Conditions for an energy difference from 2-RDM bounds: 10 electrons in 7 orbitals of the anion [C-]#CO with its C2–O bond stretched to 2.10 Å

The anion C₂HO⁻ (SMILES [C-]#CO, with its heavy atoms numbered from the left), with its C2–O bond stretched from 1.46 to 2.10 Å. Bond lengths in Å: C1–C2 1.22. We keep 10 electrons in 7 atom-centred combinations of RHF/def2-SVP orbitals, and freeze the other 12. They are 1 = sp(O), 2 = sp(C2→O), 3 = p(O→C2), 4 = pz(O), 5 = sp(C1), 6 = pz(C1), 7 = pz(C2).

H = Σ h_pq E_pq + ½ Σ (pq|rs)(E_pq E_rs − δ_qr E_ps), where E_pq = a_p†a_q + b_p†b_q, and a and b annihilate up and down electrons. Our bounds are for this finite model, defined by these rounded integrals, with h_pq = h_qp, (pq|rs) = (qp|rs) = (rs|pq) and all others zero. Repulsion integrals under 2 were replaced by their mean field. All energies are in millihartree.
h11 = −4582, h22 = −3130, h33 = −4286, h44 = −4156, h55 = −2449, h66 = −2419, h77 = −2721, h12 = −48, h13 = −246, h15 = 1, h23 = −53, h25 = −4, h35 = 38, h46 = −4, h67 = −124
(11|11) = 877, (11|22) = 294, (11|33) = 707, (11|44) = 721, (11|55) = 137, (11|66) = 151, (11|77) = 231, (22|22) = 718, (22|33) = 357, (22|44) = 303, (22|55) = 254, (22|66) = 303, (22|77) = 570, (33|33) = 810, (33|44) = 700, (33|55) = 152, (33|66) = 170, (33|77) = 270, (44|44) = 769, (44|55) = 139, (44|66) = 155, (44|77) = 238, (55|55) = 608, (55|66) = 541, (55|77) = 291, (66|66) = 623, (66|77) = 354, (77|77) = 619
(12|12) = 2, (13|13) = 97, (14|14) = 111, (23|23) = 9, (25|25) = 3, (26|26) = 5, (27|27) = 52, (34|34) = 45, (56|56) = 82, (57|57) = 4, (67|67) = 7
(11|12) = 9, (11|13) = −11, (11|15) = −2, (11|23) = −27, (11|25) = 9, (11|35) = −10, (11|46) = 2, (11|47) = −7, (11|67) = −4, (22|12) = −15, (22|13) = 42, (22|23) = −8, (22|25) = 30, (22|35) = −7, (22|67) = −20, (33|12) = 3, (33|13) = 55, (33|15) = −2, (33|23) = −19, (33|25) = 12, (33|35) = −11, (33|46) = 2, (33|47) = −4, (33|67) = −6, (44|12) = 6, (44|13) = 15, (44|23) = −21, (44|25) = 10, (44|35) = −9, (44|46) = 2, (44|47) = −7, (44|67) = −4, (55|12) = −5, (55|13) = 9, (55|23) = −2, (55|25) = −10, (55|35) = 2, (55|46) = 2, (55|47) = −3, (55|67) = −19, (66|12) = −7, (66|13) = 11, (66|23) = −2, (66|25) = −7, (66|35) = −3, (66|46) = 2, (66|47) = −3, (66|67) = −10, (77|12) = −14, (77|13) = 26, (77|23) = −12, (77|25) = 20, (77|35) = −7, (77|47) = −5, (77|67) = −10
(12|13) = −9, (13|15) = −2, (13|23) = 6, (13|25) = 2, (13|47) = 2, (14|17) = −2, (14|24) = 3, (14|27) = 6, (14|34) = 23, (14|37) = 2, (17|27) = −2, (23|47) = 2, (24|27) = 3, (26|27) = −8, (26|56) = −11, (26|57) = 2, (27|34) = 6, (27|56) = 3, (27|57) = −3, (36|56) = −2, (56|57) = −11

Let Δ be the energy of the lowest doublet with 9 electrons less that of the lowest singlet with 10, which is an ionization energy within these orbitals. The difference of two lower bounds only estimates Δ. A rigorous window takes each lower bound against the other state's upper bound, so its width is the sum of the two gaps. Which conditions narrow it? The variational 2-RDM (two-electron reduced density matrix) lower bound, or bootstrap, is a semidefinite program. Its unknowns are the one- and two-body moments (expectation values), and it minimizes ⟨H⟩ under conditions that the true state meets. The moments that it finds, the minimizer, need not be those of any state. They can be taken real, and averaged over spin rotations and the changes of orbitals' signs that leave H unchanged. For an open shell, averaging over rotations makes the program smaller but the bound weaker. We start with the sum rules ⟨N⟩ = 10, ⟨E_pq N⟩ = 10⟨E_pq⟩ and ⟨S²⟩ = 0 for the singlet, or ⟨N⟩ = 9, ⟨E_pq N⟩ = 9⟨E_pq⟩ and ⟨S²⟩ = ¾ for the doublet, and with ⟨O†O⟩ ≥ 0 for every O that removes two electrons (the P condition), adds two (Q) or moves one (G). At each step we try further conditions, going on to larger ones, up to a limit, if none gains much. We shortlist them by their results, and from that list keep for both states the cheapest that narrows the window at least two thirds as much as the best. Where a cost differs between the states we give the larger.

For orbital 1, say, α1 = a1†a1, β1 = b1†b1, α1′ = 1 − α1, n1 = E11, m1 = 2 − n1, q1 = n1 − 1, S1 is its spin, and z1 and s1 project on zero and single occupation. Numbers are computed in floating point unless they are called proved. Proved bounds are rounded outwards. Unproved energies and gains can be off by 1 in their last digit, as we round them so that they add up. Working uses the printed numbers, an expectation value given without working uses the unrounded moments, and a 0 may be a small number rounded.

The upper bounds come from trial states. Their main configurations are given as the number of electrons in each orbital, with their weights rounded down.
With 10 electrons, the lowest singlet eigenvector is at −19655.533, with 2112211 38.5%, 2022211 15.2%, 2112202 13.8%, 2022202 7.5%, 2112220 7.3%, 2122111 3.2%.
With 9 electrons, the lowest doublet eigenvector is at −19522.601, with 2112201 40.0%, 2112210 26.2%, 2022201 8.0%, 2202201 4.3%, 2202210 3.8%, 2022210 3.7%.
They put Δ at 132.932.

Step 1. P, Q and G leave gaps of 3.582 and 20.227. So the difference of the two lower bounds has an error of −16.645, and the window on Δ has width 23.809.

We look at the singlet. We show a few of the moments, rounded, in units of 10⁻⁴. We mostly pick ones that differ a lot from the trial state's, or that a test below depends on.
moment | meaning | trial state | minimizer
q2 | excess electrons in sp(C2→O) | −1621 | −1556
s2 | sp(C2→O) singly occupied | 6548 | 6603
S2·S7 | spin correlation of sp(C2→O) and pz(C2) | 283 | 455
S3·S6 | spin correlation of p(O→C2) and pz(C1) | 236 | 425
S3·S7 | spin correlation of p(O→C2) and pz(C2) | −261 | −462
E65² | a pair from sp(C1) to pz(C1) | −508 | −589
E72² | a pair from sp(C2→O) to pz(C2) | −138 | −221
Against the trial state, the minimizer changes the terms of H that move no electrons by −6.11. Among the others, it saves most on moving a pair from sp(C1) to pz(C1) (−0.66), then a pair from sp(C2→O) to pz(C2) (−0.43).

To find the numbered tests, we scan thousands of simple inequalities at the minimizer, and pick a few that it breaks, favouring short ones with a large estimated gain.

(1) X = q2 + q3 − m1, the electrons in sp(O), sp(C2→O) and p(O→C2) less 4, takes integer values, so X² ≥ X.
⟨X⟩ = ⟨q2 + q3 − m1⟩ = −1556 + 2669 − 36 = 1077
⟨X²⟩ = ⟨2 + m1 + 2 z1 − s2 − s3 − 2 m1q2 − 2 m1q3 + 2 q2q3⟩ = 20000 + 36 + 2(4) − 6603 − 6522 − 2(15) − 2(30) + 2(−2889) = 1051
⟨½X(X − 1)⟩ = ½(1051) − ½(1077) = −13, which is impossible. The trial state gives 17.8.

We look at the doublet. The unit is now 10⁻³.
moment | meaning | trial state | minimizer
m5 | holes in sp(C1) | 97 | 386
S6·S7 | spin correlation of pz(C1) and pz(C2) | −15 | −206
E25 | an electron from sp(C1) to sp(C2→O) | −250 | −330
E76 | an electron from pz(C1) to pz(C2) | 495 | 617
E75E56 | electrons from sp(C1) to pz(C2) and from pz(C1) to sp(C1) | 16 | 148
Against the trial state, the minimizer changes the terms of H that move no electrons by +26.15. Among the others, it saves most on moving an electron from pz(C1) to pz(C2) (−44.92).

Erdahl's T2 condition is ⟨O†O + OO†⟩ ≥ 0 for any sum O of products of a creator followed by two annihilators. The three-body terms cancel.
(2) This tests the amplitude for moving an electron from pz(C1) to pz(C2) with the T2 operators u = b6†a6a7, v = b7†a6a7 and w = b5†a5a7, writing (u,v) for ⟨u†v + vu†⟩.
(u,u) = ⟨α6β6′α7 + α6′β6α7′⟩ = ⟨½ s6 + ⅔ S6·S7⟩ = ½(526) + ⅔(−206) ≈ 126
(v,v) = ⟨α6α7β7′ + α6′α7′β7⟩ = ⟨½ s7 + ⅔ S6·S7⟩ = ½(637) + ⅔(−206) ≈ 181
(w,w) = ⟨α5β5′α7 + α5′β5α7′⟩ = ⟨½ m5 − z5 + ⅔ S5·S7⟩ = ½(386) − 18 + ⅔(−52) ≈ 140
(u,v) = ⟨b7†b6 − b7†b6α6 − b7†b6α7⟩ = ⟨−½ E76n7 + ½ E76m6⟩ = −½(143) + ½(460) = 158.5
(u,w) = ⟨−a5†b6†b5a6⟩ = ⟨⅔ S5·S6⟩ = ⅔(46) ≈ 31
(v,w) = ⟨−a5†b7†b5a6⟩ = ⟨⅙ E76m5 − ⅓ E75E56⟩ = ⅙(279) − ⅓(148) ≈ −2.8
For O = 5u − 4v − w, (O,O) = 25(126) + 16(181) + 140 − 40(158.5) − 10(31) + 8(−2.8) ≈ −486, which is impossible. The trial state gives 398.

T1 is like T2, but for products of three annihilators. Braces limit O to some orbitals. Three sets in braces give the orbitals for each of O's three factors. Doublet or quartet limits O to that spin.
A condition's cost is its number of Lagrange multipliers: one for an equation or inequality, and r(r + 1)/2 for each spin block with r rows, which makes 3724 for P, Q and G. Its gain is the rise in the bound when we add it and solve again.
To search for good orbitals for a type of condition, we estimate the gains of many choices for one state, solve with up to three of the most promising, and list the best for that state. Other candidates may just take the orbitals of a numbered test. In all we solve with 13 conditions, and list 7.
condition | cost | singlet's gain | doublet's gain | error | width
(1) for every choice of orbitals | 35 | 0.055 | 0.000 | −16.700 | 23.754
quartet T2 on {4,6,7} | 45 | 0.000 | 1.202 | −15.443 | 22.607
T2 on {6,7}†{2,5}{6,7} | 172 | 0.044 | 1.406 | −15.283 | 22.359
T1 on {2,5,6,7} | 220 | 0.154 | 3.832 | −12.967 | 19.823
quartet T2 on {2,3,6,7} | 300 | 0.747 | 0.810 | −16.582 | 22.252
T2 on {5,6,7} | 423 | 0.000 | 1.450 | −15.195 | 22.359
quartet T1 | 630 | 0.000 | 2.846 | −13.799 | 20.963
We keep T1 on {2,5,6,7}, and the gaps become 3.428 and 16.395.

Step 2. The doublet has the larger gap.
moment | meaning | trial state | minimizer
m5 | holes in sp(C1) | 97 | 304
q3 | excess electrons in p(O→C2) | 104 | 127
S2·S5 | spin correlation of sp(C2→O) and sp(C1) | −20 | −75
S6·S7 | spin correlation of pz(C1) and pz(C2) | −15 | −140
E76 | an electron from pz(C1) to pz(C2) | 495 | 578

The negative eigenvalues of the whole T1 matrix, over spin orbitals, add up to −343 in those units, with most weight on products of the orbitals 237 (15%), 236 (14%), 567 (9%) and 235 (6%). Those of T2 add up to −1313, led by 5†23 (4%), 2†23 (4%), 7†23 (3%) and 2†27 (3%).

(3) This tests the amplitude for moving an electron from sp(C1) to p(O→C2) with the T2 operators u = b5†a2a3, v = b5†a2a5 and w = b6†a3a7.
(u,u) = ⟨α2α3β5′ + α2′α3′β5⟩ = ⟨¼ − ¼ q2 − ¼ q3 + ¼ q2q3 + ¼ q2m5 + ¼ q3m5 + ⅓ S2·S3 + ⅓ S2·S5 + ⅓ S3·S5⟩ = 2
(v,v) = ⟨α2α5β5′ + α2′α5′β5⟩ = ⟨½ m5 − z5 + ⅔ S2·S5⟩ = 83
(w,w) = ⟨α3β6′α7 + α3′β6α7′⟩ = ⟨¼ − ¼ q3q6 + ¼ q3q7 − ¼ q6q7 + ⅓ S3·S6 + ⅓ S3·S7 + ⅓ S6·S7⟩ = 225
(u,v) = ⟨−a3†a5 + a3†a5α2 + a3†a5β5′⟩ = ⟨−⅓ E35 + ½ E35m5 + ⅙ E35q2 − ⅙ E25E32⟩ = 27
(u,w) = ⟨a2†b6†b5a7⟩ = ⟨⅙ E25E67 + ⅓ E65E27⟩ = −22
(v,w) = 0
For O = 10u − 3v + w, (O,O) = 100(2) + 9(83) + 225 − 60(27) + 20(−22) − 6(0) = −888, which is impossible. The trial state gives 491. Mixing in 888/1379 ≈ 64% of the trial state would repair it, so alone it can close at most that much of the gap.

We can ask that a few orbitals have a positive reduced density matrix, with only the electron numbers and spins that the other orbitals can complete. Its higher moments are new unknowns, shared with any other condition on those orbitals.
We solve with 33 conditions, and list 10. From a long list like this one we also drop some at random, but never the best of all for that state.
condition | cost | singlet's gain | doublet's gain | error | width
(3) alone | 1 | 0.000 | 0.270 | −12.697 | 19.553
T2 on {5,6}†{2,7}{3,5} | 172 | 0.031 | 0.277 | −12.721 | 19.515
quartet T1 on {2,3,4,5,6,7} | 210 | 0.000 | 1.296 | −11.671 | 18.527
T1 on {2,3,5,7} | 220 | 0.022 | 0.865 | −12.124 | 18.936
T2 on {4,6,7} | 423 | 0.000 | 0.632 | −12.335 | 19.191
density matrix of {4,5,6,7} | 847 | 0.564 | 5.587 | −7.944 | 13.672
T1 on {2,3,5,6,7} | 875 | 1.004 | 2.641 | −11.330 | 16.178
T2 on {2,3,5,6,7}†{2,3}{2,5,7} | 1865 | 0.776 | 1.580 | −12.163 | 17.467
T1 on {2,3,4,5,6,7} | 2695 | 1.490 | 6.023 | −8.434 | 12.310
T2 on {2,3,4,5,6,7}†{2,3}{2,5,6,7} | 4998 | 1.555 | 3.295 | −11.227 | 14.973
We keep the density matrix of {4,5,6,7}, and the gaps become 2.864 and 10.808.

Step 3. The doublet has the larger gap. The unit is now 10⁻⁴.
moment | meaning | trial state | minimizer
m5 | holes in sp(C1) | 970 | 2576
S2·S5 | spin correlation of sp(C2→O) and sp(C1) | −202 | −753
S6·S7 | spin correlation of pz(C1) and pz(C2) | −153 | −1082
E76 | an electron from pz(C1) to pz(C2) | 4947 | 5673
E25E32 | electrons from sp(C1) to sp(C2→O) and from sp(C2→O) to p(O→C2) | −3118 | −3529

(4) This tests the amplitude for moving an electron from sp(C1) to p(O→C2) with the T2 operators u = b3†a2a3, v = b3†a2a5 and w = b7†a2a7.
(u,u) = ⟨α2α3β3′ + α2′α3′β3⟩ = ⟨½ s3 + ⅔ S2·S3⟩ = 288
(v,v) = ⟨α2β3′α5 + α2′β3α5′⟩ = ⟨¼ + ¼ q2 − ¼ q3 − ¼ q2q3 − ¼ q2m5 + ¼ q3m5 + ⅓ S2·S3 + ⅓ S2·S5 + ⅓ S3·S5⟩ = 836
(w,w) = ⟨α2α7β7′ + α2′α7′β7⟩ = ⟨½ s7 + ⅔ S2·S7⟩ = 3504
(u,v) = ⟨a3†a5α2 − a3†a5β3⟩ = ⟨⅙ E35 − ½ E35n3 + ⅙ E35q2 − ⅙ E25E32⟩ = 511
(u,w) = ⟨−a3†b7†b3a7⟩ = ⟨⅔ S3·S7⟩ = −361
(v,w) = ⟨−a7†b3†b7a5⟩ = ⟨−⅙ E35 − ⅙ E35q7 − ⅓ E75E37⟩ = 122
For O = 9u − 5v + w, (O,O) = 81(288) + 25(836) + 3504 − 90(511) + 18(−361) − 10(122) = −5976, which is impossible. The trial state gives 4866.

(5) An odd number of electrons in sp(O), sp(C2→O), p(O→C2) and sp(C1) leaves a net spin. With Y = m1 − q2 − q3 + m5 − 1 and T = S1 + S2 + S3 + S5, Y + 2Tz is odd, so its square is at least 1, and averaging over rotations gives 3Y² + 4T² ≥ 3.
⟨Y²⟩ = ⟨3 − m1 + 2 q2 + 2 q3 − m5 + 2 z1 − s2 − s3 + 2 z5 − 2 m1q2 − 2 m1q3 + 2 m1m5 + 2 q2q3 − 2 q2m5 − 2 q3m5⟩ = 8449
⟨T²⟩ = ⟨¾ s1 + ¾ s2 + ¾ s3 + ¾ s5 + 2 S1·S2 + 2 S1·S3 + 2 S1·S5 + 2 S2·S3 + 2 S2·S5 + 2 S3·S5⟩ = 849
⟨3Y² + 4T² − 3⟩ = 3(8449) + 4(849) − 30000 = −1257, which is impossible. The trial state gives 926. So alone it can close at most 1257/2183 ≈ 58% of the gap.

We solve with 12 conditions, and list 8.
condition | cost | singlet's gain | doublet's gain | error | width
(5) alone | 1 | 0.000 | 0.176 | −7.768 | 13.496
T2 on {3,7}†{2}{3,5,7} | 99 | 0.000 | 0.339 | −7.605 | 13.333
quartet T1 | 630 | 0.000 | 0.829 | −7.115 | 12.843
density matrix of {2,3,5,7} | 847 | 1.606 | 3.908 | −5.642 | 8.158
density matrix of {1,2,3,5} | 847 | 0.226 | 0.885 | −7.285 | 12.561
quartet T2 on {1,2,3,5,6,7} | 4095 | 1.715 | 2.162 | −7.497 | 9.795
T2 on {1,2,3,5,7}†{2,3,5}{2,6,7} | 4475 | 1.024 | 1.969 | −6.999 | 10.679
T1 on {1,2,3,5}{4,5,6,7}{1,2,3,6,7} | 4747 | 1.013 | 3.364 | −5.593 | 9.295
We keep the density matrix of {2,3,5,7}, and the gaps become 1.258 and 6.900.

Step 4. The doublet has the larger gap.
moment | meaning | trial state | minimizer
m5 | holes in sp(C1) | 970 | 1977
S3·S6 | spin correlation of p(O→C2) and pz(C1) | −208 | 301
S6·S7 | spin correlation of pz(C1) and pz(C2) | −153 | −840
E25 | an electron from sp(C1) to sp(C2→O) | −2501 | −2782
E76 | an electron from pz(C1) to pz(C2) | 4947 | 5471

We solve with 13 conditions, and list 7.
condition | cost | singlet's gain | doublet's gain | error | width
T2 on {4,6,7}†{2,3,5}{1,2,3,5} | 1206 | 0.039 | 0.171 | −5.510 | 7.948
quartet T2 on {2,3,5,6,7} | 1275 | 0.170 | 0.049 | −5.763 | 7.939
T2 on {1,2,3,5} | 2380 | 0.006 | 0.045 | −5.603 | 8.107
T1 on {2,3,4,5,6,7} | 2695 | 0.156 | 1.215 | −4.583 | 6.787
all of T1 | 6958 | 0.384 | 1.641 | −4.385 | 6.133
T2 on {2,3,5,6,7} | 9150 | 0.338 | 0.275 | −5.705 | 7.545
T2 on {2,3,4,5,6,7}†{2,3,6,7}{2,3,5,6,7} | 12270 | 0.421 | 0.360 | −5.703 | 7.377
We keep T1 on {2,3,4,5,6,7}, and the gaps become 1.102 and 5.685.

In one more step we find no promising test that differs much from the earlier ones. We solve with 6 conditions, but the one that we would keep narrows the window by only 4%. We stop without it.

T2′ extends T2 by letting each of its two squares add its own single annihilators, on any of the same orbitals, to O.
For comparison, P, Q and G would leave 1.523 and 9.473 with all of T1 at a cost of 6958, or 0.091 and 2.419 with all of T2′ at a cost of 74781.

For the member of the multiplet with Sz = S, which S₊ annihilates, instead of the average over rotations, P, Q and G alone would cost 10675 and leave an energy gap of 9.597 for the doublet.

For the conditions that we kept, the Lagrange multipliers write H as a constant plus terms with nonnegative expectation values (a sum-of-squares certificate, too long to print). Rounding them and the trial states, checking in exact arithmetic and rounding the result outwards proves −19656.635 ≤ E(singlet) ≤ −19655.532 and −19528.287 ≤ E(doublet) ≤ −19522.600.
So 127.245 ≤ Δ ≤ 134.035.